Ground-state phase diagram of the Ising model on the triangles-in-kagome lattice

The infinite triangles-in-kagome lattice has sites (2,0), (0,2), (2,2) of type A and (−1,−1), (2,−1), (1,1), (2,1), (−1,2), (1,2) of type B, repeated with periods (4,0) and (0,4), with metric R² = x² + xy + y². Each site has a spin σ = ±1, and H = Σ J σᵢσⱼ, counting each pair once, with couplings labelled by symmetry class.

class | R² | example | pairs per site
1 | 1 | (2,0) to (1,1), A–B | 4/3
1′ | 1 | (1,1) to (2,1), B–B | 2/3
2 | 3 | (2,0) to (1,2), A–B | 2/3
3′ | 4 | (3,−1) to (1,1), B–B | 2/3

Bound the ground-state energy per site, E₀, for all real J₁, J₁′, J₂ and J₃′.

With spatial averages C = ⟨σᵢσⱼ⟩, the energy per site is E = (4/3)J₁C₁ + (2/3)J₁′C₁′ + (2/3)J₂C₂ + (2/3)J₃′C₃′. An inequality that holds in every state of a small cluster can be averaged over all the cluster's symmetry images. That makes it a linear constraint on these moments in any configuration, periodic or not. Below, a, b, c, … are the values on a cluster's sites, in order, and brackets give the classes of their pairs.

On the straight row a (3,−1), b (2,0), c (1,1) [ab, bc in class 1; ac in 3′], ⟨(a−b+c)²⟩ = 3 − 4C₁ + 2C₃′ ≥ 1, as the sum is odd, so L₁ = 1 − 2C₁ + C₃′ ≥ 0.
On the equilateral triangle a (2,0), b (1,1), c (2,1) [ab, ac in 1; bc in 1′], (b+c−a)² ≥ 1 gives L₂ = 1 − 2C₁ + C₁′ ≥ 0.
On (2,0), (1,1), (1,2) [ab in 1; bc in 1′; ac in 2], (a−b+c)² ≥ 1 gives L₃ = 1 − C₁ − C₁′ + C₂ ≥ 0.
On the sites of L₃, (b+c−a)² ≥ 1 gives L₄ = 1 − C₁ + C₁′ − C₂ ≥ 0.
On (1,1), (2,1), (1,2) [all pairs in class 1′], (a+b+c)² ≥ 1 gives L₅ = 1 + 3C₁′ ≥ 0.
On the sites of L₃, (a+b−c)² ≥ 1 gives L₆ = 1 + C₁ − C₁′ − C₂ ≥ 0.
On the sites of L₃, (a+b+c)² ≥ 1 gives L₇ = 1 + C₁ + C₁′ + C₂ ≥ 0.
On the sites of L₁, (a+b+c)² ≥ 1 gives L₈ = 1 + 2C₁ + C₃′ ≥ 0.
On the sites of L₂, (a+b+c)² ≥ 1 gives L₉ = 1 + 2C₁ + C₁′ ≥ 0.

These, with the obvious 1 − C₃′ ≥ 0, enclose a polytope with 15 vertices. As E is linear, its least value at a vertex bounds E₀ from below.

vertex | k with Lₖ = 0 | C₁ | C₁′ | C₂ | C₃′ | E
I | 1, 2, 3, 4, 6 | 1 | 1 | 1 | 1 | (4J₁ + 2J₁′ + 2J₂ + 2J₃′)/3
II | 2, 4, 5 | 1/3 | −1/3 | 1/3 | 1 | (4J₁ − 2J₁′ + 2J₂ + 6J₃′)/9
III | 1, 2, 4, 5 | 1/3 | −1/3 | 1/3 | −1/3 | (4J₁ − 2J₁′ + 2J₂ − 2J₃′)/9
IV | 2, 3, 5, 7 | 1/3 | −1/3 | −1 | 1 | (4J₁ − 2J₁′ − 6J₂ + 6J₃′)/9
V | 1, 3, 6, 8 | 0 | 1 | 0 | −1 | (2J₁′ − 2J₃′)/3
VI | 4, 5, 6, 9 | −1/3 | −1/3 | 1 | 1 | (6J₂ + 6J₃′ − 4J₁ − 2J₁′)/9
VII | 5, 7, 9 | −1/3 | −1/3 | −1/3 | 1 | (6J₃′ − 4J₁ − 2J₁′ − 2J₂)/9
VIII | 5, 7, 8, 9 | −1/3 | −1/3 | −1/3 | −1/3 | (−4J₁ − 2J₁′ − 2J₂ − 2J₃′)/9
IX | 3, 6, 7, 8, 9 | −1 | 1 | −1 | 1 | (2J₁′ + 2J₃′ − 4J₁ − 2J₂)/3
X | 1, 2, 3, 5, 7 | 1/3 | −1/3 | −1 | −1/3 | (4J₁ − 2J₁′ − 6J₂ − 2J₃′)/9
XI | 4, 5, 6, 8, 9 | −1/3 | −1/3 | 1 | −1/3 | (6J₂ − 4J₁ − 2J₁′ − 2J₃′)/9
XII | 1, 4, 6, 8 | 0 | 0 | 1 | −1 | (2J₂ − 2J₃′)/3
XIII | 1, 3, 7, 8 | 0 | 0 | −1 | −1 | (−2J₂ − 2J₃′)/3
XIV | 1, 4, 5, 8 | 0 | −1/3 | 2/3 | −1 | (4J₂ − 2J₁′ − 6J₃′)/9
XV | 1, 5, 7, 8 | 0 | −1/3 | −2/3 | −1 | (−2J₁′ − 4J₂ − 6J₃′)/9

Periodic structures realize these:
I: σ = +1 everywhere.
II: σ = +1 only at (1,2), (3,2), with periods (4,0), (0,4) (9-site cell).
III: σ = −1 only where 2x + y ≡ 1 mod 4 (9-site cell).
IV: σ = −1 only where x ≡ 2 mod 4 (9-site cell).
V: σ = −1 only at (2,0), (1,1), (2,1), (1,2), with periods (4,0), (0,4) (9-site cell).
VI: σ = +1 only where x − y ≡ 0 mod 4 (9-site cell).
VII: σ = +1 only where y ≡ 1 mod 2 (9-site cell).
VIII: σ = +1 only at (1,1), (1,2), (2,3), (3,3), with periods (4,0), (0,4) (9-site cell).
IX: σ = −1 on type A and σ = +1 on type B.
X: σ = −1 only at (2,−2), (3,−2), (2,−1), (1,1), (0,2), (1,2), (3,3), (2,4), (2,5), with periods (4,0), (−4,8) (18-site cell).
XI: σ = −1 only where 2x + y ≡ 0, 2, 5, 7 mod 8 (18-site cell).
XII: σ = −1 only at (−1,−2), (0,−2), (2,−2), (3,−2), (−2,−1), (3,−1), (−2,0), (2,0), (2,1), (5,1), (−2,2), (0,2), (1,2), (5,2), (−2,3), (−1,3), (1,5), (2,5), with periods (8,0), (0,8) (36-site cell).
XIII: σ = −1 only at (0,−2), (1,−2), (2,−2), (5,−2), (−1,−1), (2,−1), (−2,0), (2,0), (−2,1), (1,1), (−2,2), (−1,2), (0,2), (3,2), (2,3), (3,3), (−2,5), (5,5), with periods (8,0), (0,8) (36-site cell).

No structure was found for XIV or XV, so the bounds do not meet everywhere. At J₁ = 0, J₁′ = 2, J₂ = 1, J₃′ = 1, for example, XV and X give −14/9 ≤ E₀ ≤ −4/3, a gap of 5.6% of the range of the realized vertices' energies, −4/3 to 8/3. A realized vertex is a ground state wherever no adjacent vertex (in brackets) is lower, for example:
XI: J₃′ ≥ 0 (VI), J₂ ≤ 0 (VIII), 2J₁′ + 2J₃′ ≥ 2J₁ + 3J₂ (IX), 2J₁ + J₁′ ≥ 2J₃′ (XII), 2J₁ ≥ J₂ + 2J₃′ (XIV).
XII: 2J₁ + J₁′ + 2J₃′ ≥ 0 (I), J₁′ ≥ J₂ (V), 2J₃′ ≥ 2J₁ + J₁′ (XI), J₁′ + J₂ ≤ 0 (XIV).
XIII: J₁′ + J₂ ≥ 0 (V), J₁′ + 2J₃′ ≥ 2J₁ (IX), 2J₁ + 2J₃′ ≥ J₁′ (X), J₂ ≥ J₁′ (XV).

The last table starts from the box in which each moment has its own range, and admits the Lₖ by cluster size. It counts the region's vertices and those that a structure realizes. The searches whose results were kept took 0.4 s.

inequalities | vertices | realized | relative volume
none | 16 | 2 | 7.12
up to 3 sites | 15 | 13 | 1.00